Choosing moments to bound the energy of a seven-site cluster with 10 bonds in the Hubbard model

The seven sites have one orbital each, and the 10 bonds are 1–2–3–4, 1–4, 1–5, 1–6, 1–7, 2–6, 2–7 and 3–5. The Hamiltonian is H = −t Σ hᵢⱼ + U Σ nᵢ↑nᵢ↓, where hᵢⱼ = Σσ (c†ᵢσ cⱼσ + h.c.) hops along a bond. Here t = 1 and U = 8, so energies are in units of t.

E₀ is the lowest energy of this finite lattice model with five electrons. Which of 10 families of constraints raise a lower bound on it most?

Bounds are rounded outwards (lower ones down, upper ones up), and in the table of candidates, shares between 1.5% and 2% are rounded down. Unless stated otherwise, gaps and percentages come from the printed numbers.

The one-electron levels are −3.139, −1.050, 0 (three times), 1.725 and 2.464, so five free electrons leave an open shell, with one in the three orbitals at 0, at a total of −8.38. With the interaction, the best determinant found gives E₀ ≤ −4.6240, and a Lanczos vector of spin 1/2 over 735 determinants gives E₀ ≤ −5.5261. Their difference, 0.9021, serves as the correlation energy.

A ground state chosen with total Sᶻ = ½ makes the matrix ⟨A†B⟩ positive semidefinite for A, B in any list of operators, and has ⟨A†(Σnᵢ − 5)⟩ = ⟨A†(Sᶻ − ½)⟩ = 0, so the least ⟨H⟩ under these conditions is a lower bound. The first list has 1, cᵢσ, nᵢ, nᵢ↑nᵢ↓, cᵢ↑cᵢ↓, the spins Sᵢ and their adjoints. Averaging over the four permutations of the sites that preserve H leaves 165 unknown moments, and the bound is −8.3772, which up to rounding is no better than dropping the interaction. No state has the optimal moments found. They make site 3 empty, single and double with probabilities p₀ = 0.101, p₁ = 0.899 and p₂ = 0.000, for which Cauchy–Schwarz limits √(⟨h₂₃⟩² + ⟨h₃₄⟩² + ⟨h₃₅⟩²) to √(8p₁)(√p₀ + √p₂) = 0.85, yet they have √(0.175² + 1.257² + 1.257²) = 1.79.

At site 3 the equations of motion are
  [c₃↑, H] = −c₂↑ − c₄↑ − c₅↑ + 8n₃↓c₃↑,
  [n₃↓c₃↑, H] = 8n₃↓c₃↑ − (n₃↓c₂↑ − S⁻₃c₂↓ + c†₂↓c₃↑c₃↓) − (n₃↓c₄↑ − S⁻₃c₄↓ + c†₄↓c₃↑c₃↓) − (n₃↓c₅↑ − S⁻₃c₅↓ + c†₅↓c₃↑c₃↓).
They suggest some of these 10 candidates, each taken together with adjoints, spin-rotated images and i ↔ j:
- Hubbard operators: nᵢ↓cᵢ↑ on the 7 sites
- singlet pairs: cᵢ↑cⱼ↓ − cᵢ↓cⱼ↑ on the 10 bonds
- triplet pairs: cᵢ↑cⱼ↑ on the 10 bonds
- spin-dressed electrons: Sᶻᵢcⱼ↑ + S⁻ᵢcⱼ↓ on the 10 bonds
- charge-dressed electrons: nᵢcⱼ↑ on the 10 bonds
- exchange operators: Sᵢ·Sⱼ on the 10 bonds
- spin-dressed Hubbard operators: Sᶻᵢ(nⱼ↓ − ½)cⱼ↑ + S⁻ᵢ(nⱼ↑ − ½)cⱼ↓ on the 10 bonds
- distant spin dressings: Sᶻᵢcₖ↑ + S⁻ᵢcₖ↓ on the 11 pairs i, k two bonds apart
- distant hops: c†ᵢσ cₖσ′ on the 11 pairs i, k two bonds apart
- two-site density matrices: ρ ⪰ 0 on the 10 bonds

Each round tries every candidate left. The table gives the share of the remaining gap that it closes, and the best is kept. A row ends when its family is kept. We stop after six rounds. Figures for sets whose bounds aren't printed use unrounded values.

candidate | round 1 | round 2 | round 3 | round 4 | round 5 | round 6
Hubbard operators | 63%
singlet pairs | 11% | 1.6% | <0.1% | 0% | 0% | 0%
triplet pairs | 0% | 0% | <0.1% | 0% | 0% | 0%
spin-dressed electrons | 0% | 52%
charge-dressed electrons | 3% | 17% | 15% | 17% | 19%
exchange operators | 0% | 0% | <0.1% | 0.4% | 3% | 1%
spin-dressed Hubbard operators | 0% | 24% | 24% | 23%
distant spin dressings | 0% | 43% | 41%
distant hops | 2% | 1% | 1.7% | 1% | 4% | 2%
two-site density matrices | 29% | 13% | 2% | 1.9% | 9% | 4%

round | added | moments | largest block | seconds for the kept set | E₀ ≥ | gap/correlation energy
1 | Hubbard operators | 233 | 14 | 0.08 | −6.5927 | 118%
2 | spin-dressed electrons | 570 | 22 | 0.3 | −6.0375 | 57%
3 | distant spin dressings | 1071 | 32 | 1.3 | −5.8271 | 33%
4 | spin-dressed Hubbard operators | 1660 | 44 | 4.2 | −5.7568 | 26%
5 | charge-dressed electrons | 2398 | 56 | 9.2 | −5.7129 | 21%
6 | two-site density matrices | 2398 | 56 | 9.3 | −5.7050 | 20%

The spin-dressed electrons work together with the Hubbard operators: they raise the bound by under 0.001 in round 1, but by 0.5552 in round 2. Once the Hubbard operators are in, the gain from two-site density matrices falls from 0.833 to 0.136. Leaving one family out of the final set multiplies its gap by 6.8 (Hubbard operators), 2.2 (spin-dressed electrons), 1.68 (distant spin dressings), 1.39 (spin-dressed Hubbard operators), 1.17 (charge-dressed electrons) and 1.04 (two-site density matrices).

Here are some uncertified moments of the optima found, beside the symmetry-averaged trial state's. Spin correlations are left out where the energy needn't fix them yet.

moment | round 1 | round 2 | round 6 | trial state
⟨n₁⟩ | 0.667 | 0.618 | 0.613 | 0.558
⟨n₂⟩ | 0.663 | 0.622 | 0.628 | 0.557
⟨n₃⟩ | 0.737 | 0.703 | 0.715 | 0.876
⟨n₄⟩ | 0.756 | 0.770 | 0.791 | 0.922
⟨n₆⟩ | 0.710 | 0.759 | 0.731 | 0.582
⟨n₁↑n₁↓⟩ | 0.022 | 0.023 | 0.026 | 0.025
⟨n₂↑n₂↓⟩ | 0.018 | 0.019 | 0.024 | 0.022
⟨n₃↑n₃↓⟩ | 0.011 | 0.016 | 0.020 | 0.027
⟨n₄↑n₄↓⟩ | 0.008 | 0.011 | 0.012 | 0.018
⟨n₆↑n₆↓⟩ | 0.010 | 0.013 | 0.013 | 0.008
⟨h₁₂⟩ | 0.702 | 0.849 | 0.856 | 0.875
⟨h₁₄⟩ | 0.575 | 0.501 | 0.472 | 0.439
⟨h₁₆⟩ | 0.760 | 0.679 | 0.695 | 0.752
⟨h₂₃⟩ | 0.484 | 0.363 | 0.392 | 0.463
⟨h₂₆⟩ | 0.870 | 0.807 | 0.777 | 0.798
⟨S₁·S₂⟩ | – | −0.136 | −0.141 | −0.137
⟨S₁·S₄⟩ | – | −0.054 | −0.035 | −0.014
⟨S₁·S₆⟩ | – | −0.084 | −0.087 | −0.077
⟨S₂·S₃⟩ | – | −0.048 | −0.020 | −0.012

The mean occupations per one-electron orbital, each rounded on its own, are:

level | round 1 | round 2 | round 6 | trial state
−3.139 | 1.849 | 1.767 | 1.755 | 1.755
−1.050 | 1.426 | 1.450 | 1.413 | 1.431
0.000 | 0.574 | 0.562 | 0.558 | 0.533
1.725 | 0.002 | 0.063 | 0.081 | 0.061
2.464 | 0.001 | 0.035 | 0.076 | 0.154

With the multipliers checked in interval arithmetic, the families kept give −5.7050 ≤ E₀ ≤ −5.5261. For other values of U, here is the bracket with the first list and Hubbard operators, and the share of it that one more family closes.

U | −8 | −2 | 1 | 2 | 4 | 16
E₀ ≤ | −20.311 | −10.635 | −7.644 | −7.082 | −6.310 | −4.951
E₀ ≥ | −21.762 | −11.111 | −7.804 | −7.492 | −7.082 | −6.160
singlet pairs | 0% | 0% | 0% | 1% | 3% | 0.3%
triplet pairs | 0% | 0% | 0% | 0% | 0% | 0%
spin-dressed electrons | 14% | 21% | 49% | 52% | 53% | 50%
charge-dressed electrons | 33% | 30% | 25% | 21% | 19% | 16%
exchange operators | 0% | 0% | 0% | 0% | 0% | 0%
spin-dressed Hubbard operators | 4% | 7% | 14% | 16% | 20% | 31%
distant spin dressings | 13% | 25% | 57% | 55% | 50% | 32%
distant hops | <0.1% | 0% | 0% | 1% | 1% | 1%
two-site density matrices | 18% | 10% | 8% | 13% | 15% | 12%